Necessary and sufficient conditions for the finite-range well 1 − r + r² to bind

In the continuum in three dimensions, H = −∇² − g v(r) (ħ = 1, mass ½), with v(r) = 1 − r + r² for r < 1 and v = 0 beyond. For angular momenta ℓ = 0, 1, 2, 3, 4, 7 and 12, bound the coupling at which the first bound state appears.

Bounds and their coefficients are rounded outwards (lower bounds down, sufficient couplings up). The table of lower bounds and the errors come from the printed numbers.

With t = ln r and λ = ℓ + ½, a sector binds exactly when some w(t), which stands for √r times the radial function, has ∫(w′² + λ²w²) dt < g∫q w² dt, where q = r²v. Hölder's inequality and the sharp Sobolev inequality on the line then require g^p I(p) ≥ C(2λ)^(2p−1), with I(p) = ∫q^p dt and C = p^p Γ(p)²/((p − 1)^(p−1) Γ(2p)) (Glaser–Martin–Grosse–Thirring). p = 1 is Bargmann's condition.

I(1) = ∫₀¹ [r − r² + r³] dr = 1/2 − 1/3 + 1/4 = 5/12 ≈ 0.416667, so g ≥ 24λ/5
I(5/4) ≈ 0.322692, so g ≥ 6.3728λ^(6/5)
I(3/2) ≈ 0.262040, so g ≥ 6.2364λ^(4/3)
I(2) = ∫₀¹ [r³ − 2r⁴ + 3r⁵ − 2r⁶ + r⁷] dr = 1/4 − 2/5 + 1/2 − 2/7 + 1/8 = 53/280 ≈ 0.189286, so g ≥ 5.3081λ^(3/2)
I(3) = ∫₀¹ [r⁵ − 3r⁶ + 6r⁷ − 7r⁸ + 6r⁹ − 3r¹⁰ + r¹¹] dr = 1/6 − 3/7 + 3/4 − 7/9 + 3/5 − 3/11 + 1/12 = 419/3465 ≈ 0.120924, so g ≥ 3.9048λ^(5/3)
I(4) = ∫₀¹ [r⁷ − 4r⁸ + 10r⁹ − 16r¹⁰ + 19r¹¹ − 16r¹² + 10r¹³ − 4r¹⁴ + r¹⁵] dr = 1/8 − 4/9 + 1 − 16/11 + 19/12 − 16/13 + 5/7 − 4/15 + 1/16 = 63923/720720 ≈ 0.0886933, so g ≥ 3.1442λ^(7/4)
I(6) = ∫₀¹ [r¹¹ − 6r¹² + 21r¹³ − 50r¹⁴ + 90r¹⁵ − 126r¹⁶ + 141r¹⁷ − 126r¹⁸ + 90r¹⁹ − 50r²⁰ + 21r²¹ − 6r²² + r²³] dr = 1/12 − 6/13 + 3/2 − 10/3 + 45/8 − 126/17 + 47/6 − 126/19 + 9/2 − 50/21 + 21/22 − 6/23 + 1/24 = 5161601/89237148 ≈ 0.0578414, so g ≥ 2.3991λ^(11/6)
p → ∞ is Hardy's bound. q peaks at r = 1, and q ≤ 1 gives g ≥ λ².

The resulting lower bounds on g are:
ℓ | p = 1 | 5/4 | 3/2 | 2 | 3 | 4 | 6 | ∞
0 | 2.40 | 2.77 | 2.47 | 1.87 | 1.22 | 0.934 | 0.673 | 0.250
1 | 7.20 | 10.3 | 10.7 | 9.75 | 7.67 | 6.39 | 5.04 | 2.25
2 | 12.0 | 19.1 | 21.1 | 20.9 | 17.9 | 15.6 | 12.8 | 6.25
3 | 16.8 | 28.6 | 33.1 | 34.7 | 31.5 | 28.1 | 23.8 | 12.2
4 | 21.6 | 38.7 | 46.3 | 50.6 | 47.8 | 43.7 | 37.8 | 20.2
7 | 36.0 | 71.5 | 91.5 | 109 | 112 | 106 | 96.4 | 56.2
12 | 60.0 | 132 | 180 | 234 | 262 | 261 | 246 | 156

Martin's s-wave condition is g² ∫v dr ∫r²v dr ≥ 1. Here ∫v dr = 1 − 1/2 + 1/3 = 5/6 ≈ 0.833333 and ∫r²v dr = 1/3 − 1/4 + 1/5 = 17/60 ≈ 0.283333, so g ≥ 2.05.

Any trial w gives a sufficient coupling, the left side's integral over the right's. Calogero's has a kink at r = R, and the Sobolev optimizers are smooth.
ℓ = 0: √min(r/R, R/r) with R = 0.78 gives 1/0.31368, or 3.19. √sech(ln(r/0.68)) gives (3π/8)/0.382451, or 3.09.
ℓ = 1: min(r/R, R/r)^(3/2) with R = 0.83 gives 3/0.21806, or 13.8. √sech(3 ln(r/0.77)) gives (9π/8)/0.297458, or 11.89.
ℓ = 2: min(r/R, R/r)^(5/2) with R = 0.86 gives 5/0.17042, or 29.4. sech(5 ln(r/0.78)/2) gives (20/3)/0.274431, or 24.30.
ℓ = 3: min(r/R, R/r)^(7/2) with R = 0.87 gives 7/0.14116, or 49.6. sech(7 ln(r/0.81)/2) gives (28/3)/0.236812, or 39.42.
ℓ = 4: min(r/R, R/r)^(9/2) with R = 0.88 gives 9/0.12097, or 74.4. sech(9 ln(r/0.84)/2) gives 12/0.208610, or 57.6.
ℓ = 7: min(r/R, R/r)^(15/2) with R = 0.91 gives 15/0.085648, or 176. sech²(15 ln(r/0.85)/4) gives 24/0.186763, or 128.6.
ℓ = 12: min(r/R, R/r)^(25/2) with R = 0.93 gives 25/0.058328, or 429. sech²(25 ln(r/0.89)/4) gives 40/0.135311, or 295.7.

A validated node count gives the true thresholds, and relative errors are measured from the middle of its interval. The table has them for the better upper bound and for the best finite p above. Its last columns share out the latter's loss, unless that is negligible, between the two inequalities, in the true state (uncertified).
ℓ | between | upper bound's error | p | its error | Hölder's share | Sobolev's
0 | 2.959 and 2.960 | 4.4% | 5/4 | 6.4% | 90% | 10%
1 | 11.731 and 11.732 | 1.4% | 3/2 | 8.8% | 89% | 11%
2 | 23.760 and 23.761 | 2.3% | 3/2 | 11% | 84% | 16%
3 | 38.735 and 38.736 | 1.8% | 2 | 10% | 88% | 12%
4 | 56.49 and 56.50 | 2.0% | 2 | 10% | 87% | 13%
7 | 125.50 and 125.51 | 2.5% | 3 | 11% | 86% | 14%
12 | 290.10 and 290.11 | 1.9% | 3 | 9.7% | 85% | 15%